Certified correlations of the spin-½ Heisenberg chain of corner-sharing hexagons

Each cell n ∈ ℤ has spins aₙ, bₙ, cₙ, dₙ and fₙ of length ½ (ħ = 1), and

H = Σₙ [aₙ·bₙ + aₙ·cₙ + dₙ·aₙ₊₁ + fₙ·aₙ₊₁ − 0.5 (bₙ·dₙ + cₙ·fₙ)].

Bound the mean of O = bₙ·dₙ, averaged over n, in every ground state, and then other correlations.

Bounds, including those on probabilities, are rounded outwards (lower ones down, upper ones up). Widths and probabilities come from the printed bounds.

The spectrum of O runs from −0.75 to 0.25. A matrix-product state of bond dimension χ = 16 has energy at most U = −1.70943 per cell. A ground state of H is a trial state for H + tΣₙO, so if that operator's energy is at least L(t), then t⟨O⟩ ≥ L(t) − U.

For t = 0.5, that operator is the sum of the translates of

K = a₂·b₂ + a₂·c₂ + d₁·a₂ + f₁·a₂ − 0.5 c₁·f₁.

The cluster also holds b₁, which this operator leaves free but the sectors count. The sectors of K begin at −1.425 for total spin ½, −1.615 for 3/2, −1.615 for 5/2 and 0.875 for 7/2. The lowest is a root of 512λ³ − 64λ² − 1128λ + 501. So ⟨O⟩ ≥ (−1.615 + 1.70943)/0.5 ≥ 0.188.

For t = −2, take

K = a₂·b₂ + a₂·c₂ + d₁·a₂ + f₁·a₂ − 1.25 b₁·d₁ − 1.25 b₂·d₂ − 0.5 c₁·f₁.

The lowest sectors of K begin at −1.838 for total spin 1, −2.045 for 2 and −2.198 for 3. So ⟨O⟩ ≤ (−2.198 + 1.70943)/(−2) ≤ 0.245.

Averaged over translations, any state's density matrix on the consecutive sites b₁, c₁, d₁, f₁, a₂, b₂, c₂, d₂, f₂, a₃, b₃ (written b₁…b₃) has equal marginals on its first and last six spins. Minimizing the energy over all such matrices, at round values of t picked with hindsight from the optimization below, gives:

t | L(t) | ⟨O⟩
−0.5 | −1.8202 | ≤ 0.2216
−0.2 | −1.75341 | ≤ 0.2199
−0.1 | −1.73150 | ≤ 0.2207
0.1 | −1.68832 | ≥ 0.2111
0.2 | −1.66708 | ≥ 0.2117
0.5 | −1.6051 | ≥ 0.2086

With t optimized for each side, and shown rounded, the interval closes as follows. Each row rests on separate certificates, which are not printed. At infinite t, H drops out, which leaves a bound on O alone, such as an end of its spectrum. Widths are fractions of the operator's spectral range.

best cluster tried of each length, by L(0) | L(0) | best t (lower, upper) | ⟨O⟩ | width | time
a₁…a₂ | −2.142 | 0.812, −∞ | −0.410 to 0.25 | 66% | 0.04 s
b₁…c₂ | −1.730 | 0.678, −4.9 | 0.198 to 0.248 | 5.0% | 0.05 s
b₁…d₂ | −1.728 | 0.67, −3.6 | 0.198 to 0.243 | 4.5% | 0.09 s
a₁…d₂ | −1.7153 | 0.60, −0.99 | 0.200 to 0.232 | 3.2% | 0.2 s
a₁…f₂ | −1.71023 | 0.25, −0.30 | 0.210 to 0.223 | 1.3% | 0.5 s
b₁…b₃ | −1.70980 | 0.172, −0.19 | 0.2118 to 0.2199 | 0.81% | 3 s

Without any U, b₁…b₃ allows −0.75 to 0.25; with U = −1.24999 (χ = 1), −0.441 to 0.25; with U = −1.7066 (χ = 2), 0.203 to 0.227.

The same method bounds other means. The last two columns, from the density matrix that gives L(0) and from the trial state, are uncertified.

operator | spectral range | proved on b₁…b₃ | width | at L(0) | trial state
aₙ·bₙ | 1 | −0.386 to −0.360 | 2.6% | −0.373 | −0.374
bₙ·dₙ | 1 | 0.2118 to 0.2199 | 0.81% | 0.2160 | 0.2154
bₙ·cₙ | 1 | 0.2489 to 0.25 | 0.11% | 0.2498 | 0.2500
cₙ·dₙ | 1 | 0.2112 to 0.2198 | 0.86% | 0.2156 | 0.2150
fₙ·bₙ₊₁ | 1 | 0.24911 to 0.25 | 0.089% | 0.24987 | 0.24975
aₙ·dₙ | 1 | −0.179 to −0.155 | 2.4% | −0.167 | −0.165
cₙ·bₙ₊₁ | 1 | 0.2083 to 0.2173 | 0.90% | 0.2129 | 0.2120
aₙ·aₙ₊₁ | 1 | 0.107 to 0.140 | 3.3% | 0.124 | 0.118
aₙ·bₙ₊₁ | 1 | −0.167 to −0.142 | 2.5% | −0.154 | −0.151

These averages over n have consequences. The spins aₙ and bₙ are entangled for at least some n, as −0.36 < −0.25, the limit for separable states, and form a singlet with mean probability 61.0 to 63.6%.